Is there a gap in a four-state chain with the moves 03 ↔ 21 and 13 ↔ 23 ↔ 32?

Each site of an infinite chain has the states |0⟩, |1⟩, |2⟩, |3⟩, and H = Σhᵢ, where hᵢ acts on 2 consecutive sites as P₁ + 3P₂ + (1/2)P₃, with orthogonal projectors on
P₁: 2|03⟩ − |21⟩
P₂: 2|13⟩ − 3|23⟩ − |32⟩
P₃: |20⟩
Bound Δ, the infimum of the positive spectrum over all finite defects and domain walls between zero-energy states.

All bounds are rounded outwards (lower ones down, upper ones up). The percentage width comes from the printed bounds, as does the percentage after “at least”, which is rounded down.

The moves conserve the count N(1) + N(2) + 2N(3). Up to period 3, the repeating patterns on which no term acts are 0, 1, 2, 3, 01, 001 and 011.

Upper bounds. H maps a finite defect in such patterns only to other shapes and positions of it, and any positive level among these is at least Δ (z is the Bloch phase per step, tried at ±1). A search of hundreds of defects for low levels gave these examples:
- …000 3 000… and …000 21 000… form a closed class, which stays in place. On it 5H = [[4,−2], [−2,1]]. Here there is 1 zero mode, and the next level is 1.
- …222 111… and …222 03 111… form a closed class, which stays in place. On it 10H = [[2,−4], [−4,13]]. Here the lowest level is (15 − √185)/20 ≤ 0.06993.
- …000 133 000… belongs to a closed class of 23 shapes, which stays in place. Here there are 4 zero modes, and the next level is at most 0.04941.
- …222 3 222… reaches more than 1000 shapes. Keeping 3, 10, 40, 200, 1000 of them, always adding the narrowest neighbour (widths up to 3, 4, 5, 7, 8), and minimizing ⟨H²⟩/⟨H⟩, which ignores zero modes, gives Δ ≤ 1.32, 0.197, 0.0463, 0.0375, 0.0374, the last at z = −1.

On 3 sites, h₁+h₂ splits the strings on which it acts into connected classes. Those with the lowest nonzero levels are:
003 021 (and 3 more with this spectrum): [[4,−2], [−2,1]]/5, eigenvalues 0, 1
013 023 032 212: [[60,−90,−30,0], [−90,135,45,0], [−30,45,71,−28], [0,0,−28,14]]/70, characteristic polynomial x²(35x² − 140x + 99), eigenvalues 0 (×2), (70 − √1435)/35, (70 + √1435)/35
020 (and 5 more with this spectrum): 1/2
033 113 123 132 213 223 232 322: [[56,0,0,0,−28,0,0,0], [0,60,−90,−30,0,0,0,0], [0,−90,135,45,0,0,0,0], [0,−30,45,75,0,0,−90,−30], [−28,0,0,0,74,−90,−30,0], [0,0,0,0,−90,135,45,0], [0,0,0,−90,−30,45,150,45], [0,0,0,−30,0,0,45,15]]/70, eigenvalues 0 (×4), 0.909, 2.27, 3.03, 3.79
130 230 320: [[12,−18,−6], [−18,27,9], [−6,9,10]]/14, characteristic polynomial x(28x² − 98x + 39), eigenvalues 0, (49 − √1309)/28, (49 + √1309)/28
131 231 303 321: [[60,−90,0,−30], [−90,135,0,45], [0,0,56,−28], [−30,45,−28,29]]/70, characteristic polynomial x²(70x² − 280x + 207), eigenvalues 0 (×2), 0.979, 3.02
203 221: [[13,−4], [−4,2]]/10, characteristic polynomial 10x² − 15x + 1, eigenvalues (15 − √185)/20, (15 + √185)/20

Lower bounds. Let εₘ be the least nonzero level of m consecutive terms with open ends. Terms more than 1 apart commute, so their products are ≥ 0, and ‖h‖ ≤ 3. Squaring the block and adding its translates, as Knabe did, then gives Δ ≥ (mεₘ − 3)/(m − 1), which no length below makes positive. More flexibly, a semidefinite program makes Σᵢⱼhᵢhⱼ/(m − |i − j|) − γΣhᵢ/m + Y⊗1 − 1⊗Y ≥ 0 on the block, where Y acts on the excited states of m − 1 terms, within each class of strings that they connect. Over all translates Y cancels and only distant products are missing, so H² ≥ γH and Δ ≥ γ.
m | largest matrix | εₘ ≥ | in the class of | unknowns in Y | γ | seconds
2 | 8 | 0.0699 | 203 | 3 | fails (≈ −0.024) | 0.03
3 | 22 | 0.0498 | 0133 | 35 | 0.0228 | 0.3
4 | 67 | 0.0452 | 00333 | 374 | 0.0326 | 1
5 | 232 | 0.0427 | 001333 | 4353 | 0.0347 | 33

What mattered at m = 4. Each version of that inequality is limited by a worst block state (uncertified), whose products at distance 0, 1, … add up to about the best γ, in units of its energy. With Y = 0 it has 32, 48, 19, 1% of its energy on successive terms, whereas Y forces equal shares.
version | % of its energy in the leading parts of h | products by distance | γ
Y = 0 | P₃: 59, P₁: 38, P₂: 3 | 0.761, −0.943, 0.001, 0.0001 | none
no products beyond distance 1 | P₃: 66, P₁: 32, P₂: 2 | 0.7217, −0.7005 | 0.0212
full | P₃: 65, P₁: 33, P₂: 2 | 0.7153, −0.6883, 0.0054, 0.0003 | 0.0326

So 0.0347 ≤ Δ ≤ 0.0374, a width of 7.2% of the upper bound. The level ε₅ exceeds Δ by at least 14%.